Two-electron density-matrix bounds for dinitrogen trioxide (N₂O₃), (6e, 5o)

The model geometry is planar Cs, with these bond lengths in Å: N1–O1 1.16; N1–N2 1.65; N2–O2 1.18; N2–O3 1.18. Angles: O2–N2–N1 112°, O3–N2–N1 114°, O1–N1–N2 109°. Dihedral: O2–N2–N1–O1 0°. H is the Coulomb Hamiltonian of 6 electrons in the 5 natural orbitals of a ¹A′ CASSCF/cc-pVDZ solution, with 16 inner orbitals (16 a′) kept full. This finite model is defined by its integrals in double precision, and its lower bounds say nothing about the continuum.

Orbitals (Cs labels; main atomic weights):
1 (a″): π(N2–O2, N2–O3); N2 2p 56%, O2 2p 23%
2 (a″): nonbonding π; O3 2p 51%, O2 2p 48%
3 (a″): π(N1–O1); O1 2p 56%, N1 2p 42%
4 (a″): π*(N–O); N1 2p 23%, N2 2p 21%, O1 2p 21%
5 (a″): π*(N–O, N–N); N1 2p 33%, O1 2p 22%, N2 2p 22%

The determinant Φ with occupations |22200⟩ lies at −333.2598 hartree. E is H's lowest singlet eigenvalue, in millihartree (mEh) from there, and −E will be called the correlation energy. How closely does each positivity condition bound E, and what does it forbid?

Energy bounds are rounded outwards (lower ones down, upper ones up). The gaps and percentages that follow come from the printed numbers, and are rounded down where marked ≥.

⟨H⟩ is linear in the one- and two-electron density matrices (the moments), so its minimum under conditions that every state obeys is a lower bound, here certified in interval arithmetic. The minimizing moments are called the optimum. With annihilators a, occupations n = a†a and their total N, ⟨B†B⟩ ≥ 0 for any linear combination B of monomials aa (D), a†a† (Q) or a†a (G). For aaa (T1) or a†aa (T2), the three-electron terms cancel in ⟨B†B + BB†⟩ ≥ 0. The moments are spin-invariant, and obey the sum rules ⟨X(N − 6)⟩ = ⟨XS_z⟩ = 0 for X = 1 or a†a. So the 6 electrons form 6 singlet and 9 triplet pairs, and the 4 holes 3 and 3. The 190 distinct moments fill blocks of these sizes.
operators | A′ | A″
D, Q, spin 0 | 15 | 0
D, Q, spin 1 | 10 | 0
G, spin 0 | 25 | 0
G, spin 1 | 25 | 0
T1, spin 1/2 | 0 | 40
T1, spin 3/2 | 0 | 10
T2, spin 1/2 | 0 | 125
T2, spin 3/2 | 0 | 50

H couples Φ by V = 140 mEh to a function with occupations |22011⟩ that lies Δ = 1376 above it, so those two alone reach about Δ/2 − √(V² + Δ²/4) = −14. Full CI (50 ¹A′ functions) gives a state Ψ with the leading weights |22200⟩ 0.898, |22011⟩ 0.024, |20211⟩ 0.020, |20220⟩ 0.019, |22002⟩ 0.013, |22020⟩ 0.012 and occupations 1.988, 1.905, 1.897, 0.118, 0.092. Ψ proves E ≤ −97.2562 and is numerically exact, so a lower bound's gap to that is its own slack. Among cheaper upper bounds, CISD (28 functions) gives −92.6 and CISDT (44 functions) gives −92.8.

In the ladder, Pauli caps each spin orbital at one electron. An eigenvalue is the least value of a condition's mean square over B with coefficients of norm 1, and the last column has those below −10⁻⁵ of the next two conditions, at each optimum.
conditions | E ≥ | gap | gap over −E | seconds | eigenvalues
D | −1914 | 1816.7438 | 1868% | 0.02 | Q −2.0, G −6.0
D+Pauli | −1393 | 1295.7438 | 1332% | 0.01 | Q −1.0, G −2.7
DQ | −115.87 | 18.6138 | 19% | 0.02 | G −0.24, T1 −0.11
DG | −116.25 | 18.9938 | 20% | 0.03 | Q −0.068, T1 −0.048
DQG | −97.935 | 0.6788 | 0.70% | 0.04 | T1 −0.0042, T2 −0.0070
DQG+T1 | −97.3948 | 0.1386 | 0.14% | 0.06 | T2 −0.0014
DQG+T2 | −97.2577 | 0.0015 | 0.0015% | 0.3 | –
DQG+T1+T2 | −97.2571 | 0.0009 | 0.00093% | 0.3 | –

D alone lets orbital 1 [π(N2–O2, N2–O3)] hold 2.80 electrons, and Pauli closes 29% of the D gap.

The D+Pauli optimum violates Q, for example on orbital 3 [π(N1–O1)]. For B = a†₃↑a†₃↓, B†B = (1−n₃↑)(1−n₃↓) = 1 − n₃↑ − n₃↓ + n₃↑n₃↓ has the mean 0.051 in Ψ, but −0.925 in that optimum. In all, Q closes 99% of the D+Pauli gap. Imposing this inequality alone gives E ≥ −1135, or 20% of the gain from Q.

The DQ optimum violates G, for example on orbitals 4 [π*(N–O)] and 5 [π*(N–O, N–N)]. Take B₁ = a†₅↑a₄↓ and B₂ = a†₄↑a₅↓.
rounded mean of | Ψ | DQ
B₁†B₁ = n₄↓(1−n₅↑) = n₄↓ − n₄↓n₅↑ | 0.033 | 0.003
B₂†B₂ = (1−n₄↑)n₅↓ = n₅↓ − n₄↑n₅↓ | 0.020 | −0.006
B₁†B₂ = a†₄↓a₅↑a†₄↑a₅↓ = −a†₄↑a†₄↓a₅↓a₅↑ | −0.024 | −0.023
The last column's −0.006 for B₂ is already impossible, and the cross term makes it worse. For B = B₁ + B₂, ⟨B†B⟩ = 0.003 − 0.006 − 2×0.023 = −0.049, against 0.005 in Ψ. In all, G closes 96% of the DQ gap. Imposing this 2×2 block alone gives E ≥ −115.16, or 4.0% of the gain from G. All of G on these 2 orbitals gives E ≥ −114.72, or 6.4% of that gain.

The DG optimum violates Q, for example on orbitals 2 [nonbonding π], 3 [π(N1–O1)] and 4 [π*(N–O)]. Take B₁ = a†₄↑a†₄↓, B₂ = a†₃↑a†₃↓ and B₃ = a†₂↑a†₂↓.
rounded mean of | Ψ | DG
B₁†B₁ = (1−n₄↑)(1−n₄↓) = 1 − n₄↑ − n₄↓ + n₄↑n₄↓ | 0.917 | 0.891
B₂†B₂ = (1−n₃↑)(1−n₃↓) = 1 − n₃↑ − n₃↓ + n₃↑n₃↓ | 0.051 | 0.046
B₃†B₃ = (1−n₂↑)(1−n₂↓) = 1 − n₂↑ − n₂↓ + n₂↑n₂↓ | 0.047 | 0.040
B₁†B₂ = a₄↓a₄↑a†₃↑a†₃↓ = a†₃↑a†₃↓a₄↓a₄↑ | −0.106 | −0.101
B₁†B₃ = a₄↓a₄↑a†₂↑a†₂↓ = a†₂↑a†₂↓a₄↓a₄↑ | −0.137 | −0.144
B₂†B₃ = a₃↓a₃↑a†₂↑a†₂↓ = a†₂↑a†₂↓a₃↓a₃↑ | 0.001 | −0.040
For B = B₁ + 3B₂ + 3B₃, the last column gives ⟨B†B⟩ = 0.891 + 9×0.046 + 9×0.040 − 6×0.101 − 6×0.144 − 18×0.040 = −0.525, against 0.359 in Ψ. In all, Q closes 96% of the DG gap. Imposing this 3×3 block alone gives E ≥ −116.23, or 0.1% of the gain from Q. All of Q on these 3 orbitals gives E ≥ −116.23, or 0.1% of that gain.

The DQG optimum violates T1, for example on orbitals 1 [π(N2–O2, N2–O3)], 2 [nonbonding π], 3 [π(N1–O1)], 4 [π*(N–O)] and 5 [π*(N–O, N–N)]. Take B₁ = a₃↓a₃↑a₁↑, B₂ = a₂↓a₂↑a₁↑, B₃ = a₄↓a₄↑a₁↑ and B₄ = a₅↓a₅↑a₁↑ (braces are anticommutators).
rounded mean of | Ψ | DQG
{B₁†, B₁} = n₁↑n₃↑n₃↓ + (1−n₁↑)(1−n₃↑)(1−n₃↓) = 1 − n₁↑ − n₃↑ − n₃↓ + n₁↑n₃↑ + n₁↑n₃↓ + n₃↑n₃↓ | 0.9428 | 0.9497
{B₂†, B₂} = n₁↑n₂↑n₂↓ + (1−n₁↑)(1−n₂↑)(1−n₂↓) | 0.9460 | 0.9454
{B₃†, B₃} = n₁↑n₄↑n₄↓ + (1−n₁↑)(1−n₄↑)(1−n₄↓) | 0.0344 | 0.0337
{B₄†, B₄} = n₁↑n₅↑n₅↓ + (1−n₁↑)(1−n₅↑)(1−n₅↓) | 0.0222 | 0.0199
{B₁†, B₂} = [n₁↑ + (1−n₁↑)]a†₃↑a†₃↓a₂↓a₂↑ = a†₃↑a†₃↓a₂↓a₂↑ | 0.0013 | 0.0017
{B₁†, B₃} = [n₁↑ + (1−n₁↑)]a†₃↑a†₃↓a₄↓a₄↑ = a†₃↑a†₃↓a₄↓a₄↑ | −0.1057 | −0.1067
{B₁†, B₄} = [n₁↑ + (1−n₁↑)]a†₃↑a†₃↓a₅↓a₅↑ = a†₃↑a†₃↓a₅↓a₅↑ | −0.1155 | −0.1184
{B₂†, B₃} = [n₁↑ + (1−n₁↑)]a†₂↑a†₂↓a₄↓a₄↑ = a†₂↑a†₂↓a₄↓a₄↑ | −0.1371 | −0.1401
{B₂†, B₄} = [n₁↑ + (1−n₁↑)]a†₂↑a†₂↓a₅↓a₅↑ = a†₂↑a†₂↓a₅↓a₅↑ | −0.0735 | −0.0687
{B₃†, B₄} = [n₁↑ + (1−n₁↑)]a†₄↑a†₄↓a₅↓a₅↑ = a†₄↑a†₄↓a₅↓a₅↑ | 0.0237 | 0.0210
For B = B₁ + B₂ + 4B₃ + 5B₄, the last column gives ⟨B†B + BB†⟩ = 0.9497 + 0.9454 + 16×0.0337 + 25×0.0199 + 2×0.0017 − 8×0.1067 − 10×0.1184 − 8×0.1401 − 10×0.0687 + 40×0.0210 = −0.0702, against 0.1124 in Ψ. In all, T1 closes 80% of the DQG gap. Imposing this 4×4 block alone gives E ≥ −97.915, or 3.7% of the gain from T1.

The DQG optimum violates T2, for example on orbitals 1 [π(N2–O2, N2–O3)], 2 [nonbonding π] and 3 [π(N1–O1)]. Take B₁ = a†₂↓a₃↑a₁↓ and B₂ = a†₁↑a₃↑a₂↑.
rounded mean of | Ψ | DQG
{B₁†, B₁} = n₁↓(1−n₂↓)n₃↑ + (1−n₁↓)n₂↓(1−n₃↑) = n₂↓ − n₁↓n₂↓ + n₁↓n₃↑ − n₂↓n₃↑ | 0.0451 | 0.0499
{B₂†, B₂} = (1−n₁↑)n₂↑n₃↑ + n₁↑(1−n₂↑)(1−n₃↑) | 0.0080 | 0.0033
{B₁†, B₂} = [n₃↑ + (1−n₃↑)]a†₁↑a†₁↓a₂↓a₂↑ = a†₁↑a†₁↓a₂↓a₂↑ | 0.0164 | 0.0167
In the last column the cross term's size exceeds the Cauchy–Schwarz limit √(0.0499×0.0033) = 0.0128. For B = B₁ − 3B₂, ⟨B†B + BB†⟩ = 0.0499 + 9×0.0033 − 6×0.0167 = −0.0206, against 0.0187 in Ψ. In all, T2 closes 99.8% of the DQG gap. Imposing this 2×2 block alone gives E ≥ −97.924, or 1.6% of the gain from T2. All of T2 on these 3 orbitals gives E ≥ −97.854, or 12% of that gain.

The DQG+T1 optimum violates T2, for example on orbitals 1 [π(N2–O2, N2–O3)], 2 [nonbonding π] and 3 [π(N1–O1)]. Take B₁ = a†₂↓a₃↑a₁↑, B₂ = a†₁↓a₃↑a₂↑ and B₃ = a†₁↓a₃↑a₁↑.
rounded mean of | Ψ | DQG+T1
{B₁†, B₁} = n₁↑(1−n₂↓)n₃↑ + (1−n₁↑)n₂↓(1−n₃↑) = n₂↓ − n₁↑n₂↓ + n₁↑n₃↑ − n₂↓n₃↑ | 0.04507 | 0.04632
{B₂†, B₂} = (1−n₁↓)n₂↑n₃↑ + n₁↓(1−n₂↑)(1−n₃↑) | 0.00798 | 0.00696
{B₃†, B₃} = n₁↑(1−n₁↓)n₃↑ + (1−n₁↑)n₁↓(1−n₃↑) | 0.00010 | 0.00012
{B₁†, B₂} = −[n₃↑ + (1−n₃↑)]a†₁↑a†₁↓a₂↓a₂↑ = −a†₁↑a†₁↓a₂↓a₂↑ | −0.01642 | −0.01648
{B₁†, B₃} = −[n₁↑n₃↑ − (1−n₁↑)(1−n₃↑)]a†₁↓a₂↓ = (1 − n₁↑ − n₃↑)a†₁↓a₂↓ | 0.00008 | −0.00102
{B₂†, B₃} = [(1−n₁↓)n₃↑ − n₁↓(1−n₃↑)]a†₂↑a₁↑ = −(n₁↓ − n₃↑)a†₂↑a₁↑ | −0.00003 | 0.00107
For B = B₁ + 3B₂ − 5B₃, the last column gives ⟨B†B + BB†⟩ = 0.04632 + 9×0.00696 + 25×0.00012 − 6×0.01648 + 10×0.00102 − 30×0.00107 = −0.00882, against 0.02097 in Ψ. In all, T2 closes 99.4% of the DQG+T1 gap. Imposing this 3×3 block alone gives E ≥ −97.3904, or 3.2% of the gain from T2. All of T2 on these 3 orbitals gives E ≥ −97.3803, or 11% of that gain.

The optima's moments, here and above, are uncertified. In this selection, n with no arrow counts both spins, and S is an orbital's spin.
rounded mean of | Ψ | DQG+T1+T2 | DQG+T1 | DQG | DQ
n₁ | 1.988 | 1.988 | 1.988 | 1.986 | 1.981
n₂ | 1.905 | 1.905 | 1.905 | 1.904 | 1.904
n₃ | 1.897 | 1.897 | 1.897 | 1.897 | 1.909
n₄ | 0.118 | 0.118 | 0.119 | 0.121 | 0.112
n₅ | 0.092 | 0.092 | 0.092 | 0.093 | 0.094
a†₄↑a†₄↓a₂↓a₂↑ | −0.137 | −0.137 | −0.137 | −0.140 | −0.161
a†₅↑a†₅↓a₃↓a₃↑ | −0.116 | −0.116 | −0.116 | −0.118 | −0.146
a†₄↑a†₄↓a₃↓a₃↑ | −0.106 | −0.106 | −0.106 | −0.107 | −0.098
S₄·S₅ | −0.036 | −0.036 | −0.035 | −0.032 | −0.014

So −97.2571 ≤ E ≤ −97.2562. CISD provably holds at least 92.6/97.935 ≥ 94.5% of the correlation energy by DQG, and 92.6/97.2571 ≥ 95.2% by DQG+T1+T2.